Sums of squares for a spin-½ chain of period two with YIY, XZZ, ZX, ZZ and Z terms

Each cell n ∈ ℤ has two spins ½, with Pauli matrices (Xₙ, Yₙ, Zₙ) and (X′ₙ, Y′ₙ, Z′ₙ), and

H = Σₙ [−Y′ₙY′ₙ₊₁ + 2 XₙZ′ₙZₙ₊₁ − 0.5 Z′ₙXₙ₊₁ + 0.5 Z′ₙZₙ₊₁ − 2 Z′ₙ].

Bound the ground-state energy per cell, e, by writing H as a constant plus squares.

Bounds are rounded outwards (lower ones down, upper ones up), but values after ≈ are rounded to the nearest. Gaps come from the printed numbers.

Term by term, e ≥ −6. Anticommuting terms do better, with a term shared among its translates where that helps: (−Y′₁Y′₂ − 2Z′₁)² = 5, (−0.5Z′₁X₂ + 0.5Z′₁Z₂)² = 0.5 and (X₁Z′₁Z₂ + X₂Z′₂Z₃)² = 2, so e ≥ −√5 − √0.5 − √2 ≥ −4.358.

A square A†A has a nonnegative mean, and a Pauli string's lies in [−1, 1]. Write ≃ for equality once summed over translates.
A = 3 − 3Z′₁ + X₂ − Y′₁Y′₂ has A†A = 20 − 18Z′₁ + 6X₂ − 6Z′₁X₂ − 6Y′₁Y′₂ − 2Y′₁X₂Y′₂ ≃ 20 + 6X₁ − 18Z′₁ − 6Z′₁X₂ − 6Y′₁Y′₂ − 2Y′₁X₂Y′₂.
B = 9 − 3X₂ + 3Z′₁Z₂ − 2Y′₁Y′₂ + 4X₁Z′₁Z₂ + 4X₂Z′₂Z₃ has B†B = 135 + 24X₁ − 54X₂ + 54Z′₁Z₂ − 24Z′₂Z₃ − 36Y′₁Y′₂ + 72X₁Z′₁Z₂ + 12Y′₁X₂Y′₂ + 72X₂Z′₂Z₃ ≃ 135 − 30X₁ + 30Z′₁Z₂ − 36Y′₁Y′₂ + 144X₁Z′₁Z₂ + 12Y′₁X₂Y′₂.
The summand of H is then ≃ (1/12) A†A + (1/72) B†B − 85/24 − (1/12) X₁ − (1/2) Z′₁ + (1/12) Z′₁Z₂, so e ≥ −85/24 − 1/12 − 1/2 − 1/12 = −101/24 ≈ −4.2083.

A better choice:
C = 12 − 12Z′₁ + 2X₂ − Z′₁X₂ − 4Y′₁Y′₂ has C†C = 309 − 292Z′₁ + 72X₂ − 72Z′₁X₂ − 96Y′₁Y′₂ − 16Y′₁X₂Y′₂ ≃ 309 + 72X₁ − 292Z′₁ − 72Z′₁X₂ − 96Y′₁Y′₂ − 16Y′₁X₂Y′₂.
D = 12 − 4X₂ + 4Z′₁Z₂ − 2Y′₁Y′₂ + 5X₁Z′₁Z₂ + 5X₂Z′₂Z₃ has D†D = 230 + 40X₁ − 96X₂ + 96Z′₁Z₂ − 40Z′₂Z₃ − 48Y′₁Y′₂ + 120X₁Z′₁Z₂ + 16Y′₁X₂Y′₂ + 120X₂Z′₂Z₃ ≃ 230 − 56X₁ + 56Z′₁Z₂ − 48Y′₁Y′₂ + 240X₁Z′₁Z₂ + 16Y′₁X₂Y′₂.
E = 5X₂ − 5Z′₁X₂ − Y′₁Y′₂ has E†E = 51 − 50Z′₁ − 10Y′₁X₂Y′₂.
The summand of H is then ≃ 0.00634 C†C + 0.00815 D†D + 0.0029 E†E − 3.98146 − 0.00008 X₁ − 0.00372 Z′₁ − 0.04352 Z′₁X₂ + 0.0436 Z′₁Z₂ − 0.00016 Y′₁Y′₂ + 0.044 X₁Z′₁Z₂ + 0.00004 Y′₁X₂Y′₂, so e ≥ −4.11658, after subtracting the sizes of the leftover strings.

Matrix-product states of bond dimension χ give e ≤ −3.853 (χ = 2), −3.921 (χ = 4) and −3.922 (χ = 8 to 32). From its unrounded means, the best has ⟨C†C⟩ = 9.06, ⟨D†D⟩ = 10.3 and ⟨E†E⟩ = 1.0. With their weights these contribute 0.057 + 0.084 + 0.003 = 0.144 to its excess of about 0.195 over −4.11658, and the leftover strings the rest. The best product state found has −3.707, which puts the correlation energy at about 0.215. Gaps to −3.922 below are fractions of that.

A semidefinite program finds the best squares built from all strings, of limited length, in a window of sites (ordered 1, 1′, 2, …), with leftover terms of H bounded by their size:

most factors | most sites spanned | window | strings | e ≥ | gap | time
1 | 1 | 4 | 13 | −4.944 | 475% | 0.02 s
1 | 1 | 12 | 37 | −4.841 | 427% | 0.03 s
2 | 2 | 4 | 40 | −4.342 | 195% | 0.03 s
2 | 2 | 10 | 112 | −4.231 | 144% | 0.2 s
2 | 3 | 6 | 100 | −3.969 | 22% | 0.2 s
3 | 3 | 4 | 112 | −4.342 | 195% | 0.09 s
3 | 3 | 6 | 208 | −3.967 | 21% | 1 s
2 | 3 | 10 | 184 | −3.935 | 6.0% | 1 s
3 | 4 | 6 | 397 | −3.967 | 21% | 4 s

So −3.935 ≤ e ≤ −3.922. The lower bound comes from the row (2, 3, 10), by a separate certificate that is not printed. The row (2, 3, 6) falls from −3.969 to −3.976 when the squares may not use XₙZₙ₊₁ anywhere, −3.973 without Y′ₙZₙ₊₁, −3.972 without XₙX′ₙ, −3.972 without X′ₙZₙ₊₁, −3.972 without XₙY′ₙ, −3.970 without Xₙ, −3.970 without XₙYₙ₊₁ and −3.970 without Z′ₙ. Other strings, which it uses no more than these, were not tested.

uncertified mean | best row's optimum | trial state
Y′ₙY′ₙ₊₁ | 0.151 | 0.135
XₙZ′ₙZₙ₊₁ | −0.611 | −0.596
Z′ₙXₙ₊₁ | 0.612 | 0.631
Z′ₙZₙ₊₁ | −0.612 | −0.634
Z′ₙ | 0.975 | 0.981
Xₙ | 0.625 | 0.645
Y′ₙXₙ₊₁Y′ₙ₊₁ | 0.092 | 0.091